Ising model on the half-garnet lattice, with J₁, J₂, J₃, J₄ and J₄′

The infinite half-garnet lattice has sites (3,0,−2), (2,1,0), (−2,3,0), (0,2,1), (1,0,2), (0,−2,3), repeated with periods (4,4,4), (4,−4,4) and (−4,4,4), with metric R² = x² + y² + z². Each site has a spin σ = ±1, and H = Σ J σᵢσⱼ, counting each pair once, with couplings labelled by symmetry class.

class | R² | example | pairs per site
1 | 6 | (2,1,0) to (0,2,1) | 2
2 | 20 | (2,1,0) to (−2,3,0) | 2
3 | 22 | (−2,3,0) to (1,0,2) | 2
4 | 38 | (6,3,0) to (1,0,2) | 4
4′ | 38 | (−6,1,0) to (0,2,1) | 2

Bound the ground-state energy per site, E₀, for (J₁, J₂, J₃, J₄, J₄′) = (10, −1, −3, −1, 1), (3, 1, −1, 1, 1), (5, 5, 4, 3, 5) and (10, −2, −1, −1, 2).

With spatial averages C = ⟨σᵢσⱼ⟩, the energy per site is E = 2J₁C₁ + 2J₂C₂ + 2J₃C₃ + 4J₄C₄ + 2J₄′C₄′. An inequality that holds in every state of a small cluster can be averaged over all the cluster's symmetry images. That makes it a linear constraint on these moments in any configuration, periodic or not. Below, a, b, c, … are the values on a cluster's sites, in order, and brackets give the classes of their pairs. Each step adds a constraint that the last optimum violates, and minimizes E again. The steps were picked from a wider search, with the final certificate known.

For (10, −1, −3, −1, 1), E = 20C₁ − 2C₂ − 6C₃ − 4C₄ + 2C₄′. Term by term, E ≥ −34 at the moments (C₁, C₂, C₃, C₄, C₄′) = (−1, 1, 1, 1, −1).
On the equilateral triangle a (2,1,0), b (0,2,1), c (1,0,2) [all pairs in class 1], ⟨(a+b+c)²⟩ = 3 + 6C₁ ≥ 1, as the sum is odd, so L₁ = 1 + 3C₁ ≥ 0. It was −2 at the last optimum; now linear programming gives E ≥ −62/3 at (−1/3, 1, 1, 1, −1).
On the triangle a (3,0,−2), b (−2,3,0), c (0,2,1) [bc in class 1; ac in 3; ab in 4], (b+c−a)² ≥ 1 gives L₂ = 1 + C₁ − C₃ − C₄ ≥ 0. It was −4/3; now E ≥ −46/3 at (−1/3, 1, 1, −1/3, −1).
On (4,2,−1), (−2,3,0), (1,0,2) [ac, bc in 3; ab in 4′], (a+b−c)² ≥ 1 gives L₃ = 1 − 2C₃ + C₄′ ≥ 0. It was −2; now E ≥ −40/3 at (−1/3, 1, 0, 2/3, −1).
On (2,1,0), (6,3,0), (1,0,2) [ac in 1; ab in 2; bc in 4], (a−b+c)² ≥ 1 gives L₄ = 1 + C₁ − C₂ − C₄ ≥ 0. It was −1; now E ≥ −34/3 at (−1/3, 1, 1, −1/3, 1).
The certificate is E + 34/3 = (16/3)L₁ + 2L₂ + 2L₃ + 2L₄, in which no term is negative. From above, a search of periodic cells suggests σ = −1 only where y ≡ 1, 3, 6 mod 8 (12-site cell). Per cell 16 of 24, 8 of 24, 8 of 24, 16 of 48 and 16 of 24 pairs are antiparallel, and the moments are (−1/3, 1/3, 1/3, 1/3, −1/3), so E₀ = −34/3.
Relative to the ordering energy (a uniformly random configuration’s energy minus this one’s), 34/3, the gap went 200%, 82%, 35%, 18%, 0, and dropping one constraint reopens it to 94% (L₁), 24% (L₂), 35% (L₃) or 18% (L₄). The simpler choice of σ = −1 only where z ≡ 1 mod 2 (6-site cell) has moments (−1/3, 1, −1/3, −1/3, −1/3), so the certificate's nonzero terms are L₂ = 4/3 and L₃ = 4/3, and it lies 2·(4/3) + 2·(4/3) = 16/3 above the lower bound.

For (3, 1, −1, 1, 1), E = 6C₁ + 2C₂ − 2C₃ + 4C₄ + 2C₄′. With L₁ to L₄, E ≥ −10 at (−1/3, −1, 0, −1, −1).
On the sites of L₄, (a+b+c)² ≥ 1 gives L₅ = 1 + C₁ + C₂ + C₄ ≥ 0. It was −4/3; now E ≥ −22/3 at (−1/3, 1/3, 0, −1, −1).
On (3,0,−2), (−2,3,0), (0,−2,3) [all pairs in class 4], (a+b+c)² ≥ 1 gives L₆ = 1 + 3C₄ ≥ 0. It was −2; now E ≥ −6 at (−1/3, −1/3, 0, −1/3, −1).
On (2,1,0), (6,3,0), (0,2,1) [ac in 1; ab in 2; bc in 4′], (a+b+c)² ≥ 1 gives L₇ = 1 + C₁ + C₂ + C₄′ ≥ 0. It was −2/3; now E ≥ −16/3 at (−1/3, −1/3, 1/3, −1/3, −1/3).
On a (−4,2,−1), b (2,1,0), c (−2,3,0), d (0,2,1), e (1,0,2) [ac, bd, be, cd, de in 1; ad, bc in 2; ce in 3; ae in 4; ab in 4′], ⟨(a+b+c+d+e)²⟩ = 5 + 10C₁ + 4C₂ + 2C₃ + 2C₄ + 2C₄′ ≥ 1, so L₈ = 2 + 5C₁ + 2C₂ + C₃ + C₄ + C₄′ ≥ 0. It was −2/3; now E ≥ −44/9 at (−1/3, −1/3, 5/9, −1/3, 1/9).
The certificate is E + 44/9 = (2/3)L₁ + (4/3)L₃ + (2/3)L₅ + (8/9)L₆ + (2/3)L₈. Take σ = −1 only where x − z ≡ 2, 7, 13 mod 16 (12-site cell). Per cell 16 of 24, 16 of 24, 4 of 24, 32 of 48 and 8 of 24 pairs are antiparallel, and the moments are (−1/3, −1/3, 2/3, −1/3, 1/3), so −44/9 ≤ E₀ ≤ −14/3. The gap, (2/3)·(1/3) = 2/9, comes from L₈ = 1/3. The search did not close it.
Relative to the ordering energy, 14/3, the gap went 114%, 57%, 29%, 14%, 4.8%, and dropping one constraint widens it to 14% (L₁), 43% (L₃), 14% (L₅), 43% (L₆) or 14% (L₈). The simpler choice of σ = −1 only where z ≡ 2, 3 mod 4 (6-site cell) has moments (−1/3, 1/3, −1/3, −1/3, −1/3), so the certificate's nonzero terms are L₃ = 4/3 and L₅ = 2/3, and it lies (4/3)·(4/3) + (2/3)·(2/3) = 20/9 above the lower bound.

For (5, 5, 4, 3, 5), E = 10C₁ + 10C₂ + 8C₃ + 12C₄ + 10C₄′. With L₁ to L₈, E ≥ −22 at (1/9, −1/9, −1, −1/3, −1).
On (3,0,−2), (−2,3,0), (1,0,2) [ac in 2; bc in 3; ab in 4], (a+b+c)² ≥ 1 gives L₉ = 1 + C₂ + C₃ + C₄ ≥ 0. It was −4/9; now E ≥ −58/3 at (−1/15, 1/3, −1, −1/3, −1).
On the sites of L₃, (a+b+c)² ≥ 1 gives L₁₀ = 1 + 2C₃ + C₄′ ≥ 0. It was −2; now E ≥ −142/9 at (0, −4/9, −2/9, −1/3, −5/9).
On a (3,0,−2), b (4,2,−1), c (−2,3,0), d (0,2,1), e (1,0,2) [ab, cd, de in 1; ae, bd in 2; ad, be, ce in 3; ac in 4; bc in 4′], ⟨(a+b+c+d+e)²⟩ = 5 + 6C₁ + 4C₂ + 6C₃ + 2C₄ + 2C₄′ ≥ 1, so L₁₁ = 2 + 3C₁ + 2C₂ + 3C₃ + C₄ + C₄′ ≥ 0. It was −4/9; now E ≥ −46/3 at (1/6, −1/2, −1/6, −1/3, −2/3).
On a (3,0,−2), b (2,1,0), c (−2,3,0), d (6,3,0), e (0,2,1), f (1,0,2), g (0,−2,3), add these lines, whose means follow the arrows:
  ab + be + bf → 3C₁
  af + bc + bd + eg → 4C₂
  ad + ae + bg + cf → 4C₃
  ac + ag + cg + df → 4C₄
  de → C₄′
Over 2⁷ states the least sum is −4, so L₁₂ = 4 + 3C₁ + 4C₂ + 4C₃ + 4C₄ + C₄′ ≥ 0. It was −1/6; now E ≥ −686/45 at (1/9, −19/45, −7/45, −1/3, −31/45).
On (−6,1,0), (0,2,1), (−1,−4,2) [ab, bc in 4′; ac in a further class 7′, with R² = 54], (a+b+c)² ≥ 1 gives 1 + 2C₄′ + C₇′ ≥ 0. On (6,3,0), (0,2,1), (4,−2,5) [ab in 4′; bc in a further class 5, with R² = 48; ac in 7′], (a+b−c)² ≥ 1 gives 1 + C₄′ − C₅ − C₇′ ≥ 0. On a (3,0,−2), b (4,2,−1), c (2,1,0), d (−2,3,0), e (0,2,1), f (0,−2,3), g (2,−1,4) [ab, ac, bc, ce, de, fg in 1; be, cd, cg, ef in 2; ae, cf, eg in 3; ad, af, bg, df in 4; ag, bd in 4′; bf, dg in 5], ⟨(a+b+c+d+e+f+g)²⟩ = 7 + 12C₁ + 8C₂ + 6C₃ + 8C₄ + 4C₄′ + 4C₅ ≥ 1, so 3 + 6C₁ + 4C₂ + 3C₃ + 4C₄ + 2C₄′ + 2C₅ ≥ 0. Adding these three with weights 2, 2 and 1 cancels C₅ and C₇′ and leaves L₁₃ = 7 + 6C₁ + 4C₂ + 3C₃ + 4C₄ + 8C₄′ ≥ 0. It was −4/3; now E ≥ −14 at (1/6, −2/3, 0, −1/3, −1/2).
The certificate is E + 14 = L₆ + L₇ + L₉ + L₁₂ + L₁₃. Take σ = −1 only at (3,0,−10), (4,2,−9), (3,0,−2), (4,2,−1), (2,1,0), (−10,3,0), (14,3,0), (0,2,1), (1,0,2), (0,2,9), (1,0,10), with periods (4,4,4), (4,−4,4), (16,0,−16) (24-site cell). Per cell 20 of 48, 40 of 48, 24 of 48, 64 of 96 and 36 of 48 pairs are antiparallel, which matches the optimum, so E₀ = −14.
Relative to the ordering energy, 14, the gap went 57%, 38%, 13%, 9.5%, 8.9%, 0, and dropping one constraint reopens it to 11% (L₆), 1.0% (L₇), 2.8% (L₉), 2.1% (L₁₂) or 8.9% (L₁₃). In this structure (2,1,8) and (2,1,24) and their periodic copies can each change at no cost, and no two share a term, so the residual entropy is at least (1/12) ln 2 per site.

For (10, −2, −1, −1, 2), E = 20C₁ − 4C₂ − 2C₃ − 4C₄ + 4C₄′. With L₁ to L₁₃, E ≥ −754/57 at (−1/3, 1, 1/57, −1/3, −55/57).
On the sites of L₇, (b+c−a)² ≥ 1 gives L₁₄ = 1 − C₁ − C₂ + C₄′ ≥ 0. It was −12/19, but (−1/3, 7/19, 1/57, 17/57, −55/57) still reaches −754/57.
On the tetrahedron a (−3,−4,−2), b (0,−2,3), c (2,1,0), d (−4,2,−1) [bc in 3; ab in 4; cd, da in 4′], one of a = b, b ≠ c, c ≠ d, d ≠ a must fail. Their failure rates obey (1 − C₄)/2 + (1 + C₃)/2 + 2(1 + C₄′)/2 ≥ 1, or L₁₅ = 2 + C₃ − C₄ + 2C₄′ ≥ 0. It was −4/19; now E ≥ −274/21 at (−1/3, 3/7, 1/21, 5/21, −19/21).
On a (6,5,4), b (0,6,3), c (1,0,2), d (3,0,−2), e (5,4,−2) [cd, de in 2; ab, bc, ea in 4′], one of a ≠ b, b ≠ c, c = d, d = e, e ≠ a must fail. Their failure rates obey 3(1 + C₄′)/2 + 2(1 − C₂)/2 ≥ 1, or L₁₆ = 3 − 2C₂ + 3C₄′ ≥ 0. It was −4/7; now E ≥ −77/6 at (−1/3, 1/4, 1/12, 5/12, −5/6).
On the tetrahedron a (8,−2,3), b (3,0,6), c (0,2,1), d (6,3,0) [ab, bc, da in 4; cd in 4′], one of a = b, b = c, c ≠ d, d = a must fail. Their failure rates obey 3(1 − C₄)/2 + (1 + C₄′)/2 ≥ 1, or L₁₇ = 2 − 3C₄ + C₄′ ≥ 0. It was −1/12; now E ≥ −422/33 at (−1/3, 3/11, 1/11, 13/33, −9/11).
On (2,1,0), (−2,3,0), (2,−1,4) [ab, ac in 2; bc in 5], (b+c−a)² ≥ 1 gives 1 − 2C₂ + C₅ ≥ 0. On (6,3,0), (0,2,1), (4,−2,5) [ab in 4′; bc in 5; ac in 7′], (a+b−c)² ≥ 1 gives 1 + C₄′ − C₅ − C₇′ ≥ 0. On (4,−2,−3), (−2,−5,0), (1,0,2) [ac, bc in 4; ab in a further class 7″, with R² = 54], (a+b−c)² ≥ 1 gives 1 − 2C₄ + C₇″ ≥ 0. On a (6,3,0), b (1,0,2), c (0,6,3), d (6,5,4), e (3,0,6) [ad, be in 2; ab, de in 4; bc, cd in 4′; bd in 7′; ac, ae, ce in 7″], ⟨(b+c+d−a−e)²⟩ = 5 − 4C₂ − 4C₄ + 4C₄′ + 2C₇′ − 2C₇″ ≥ 1, so 2 − 2C₂ − 2C₄ + 2C₄′ + C₇′ − C₇″ ≥ 0. Adding these four cancels C₅, C₇′ and C₇″ and leaves L₁₈ = 5 − 4C₂ − 4C₄ + 3C₄′ ≥ 0. It was −4/33; now E ≥ −38/3 at (−1/3, 1/3, 1/9, 1/3, −7/9).
The certificate is E + 38/3 = (20/3)L₁ + L₃ + L₁₈. Take σ = +1 only where z ≡ 0, 2, 4, 7, 9 mod 12 (18-site cell). Per cell 24 of 36, 12 of 36, 16 of 36, 24 of 72 and 32 of 36 pairs are antiparallel, which matches the optimum, so E₀ = −38/3.
Relative to the ordering energy, 38/3, the gap went 4.4%, 4.4%, 3.0%, 1.3%, 0.96%, 0, and dropping one constraint reopens it to 27% (L₁), 3.5% (L₃) or 0.96% (L₁₈). For general couplings the multipliers are (6J₁ + 12J₂ + 4J₃ − 12J₄ + 8J₄′)/9 on L₁, −J₃ on L₃, (12J₄ − 12J₂ − 4J₃ − 8J₄′)/3 on L₄, 2J₄ − J₂ on L₁₆ and (3J₂ + J₃ − 6J₄ + 2J₄′)/3 on L₁₈. Varying J₄ alone, the proof holds for −1 ≤ J₄ ≤ −1/2.

The searches whose results were kept took 2 s.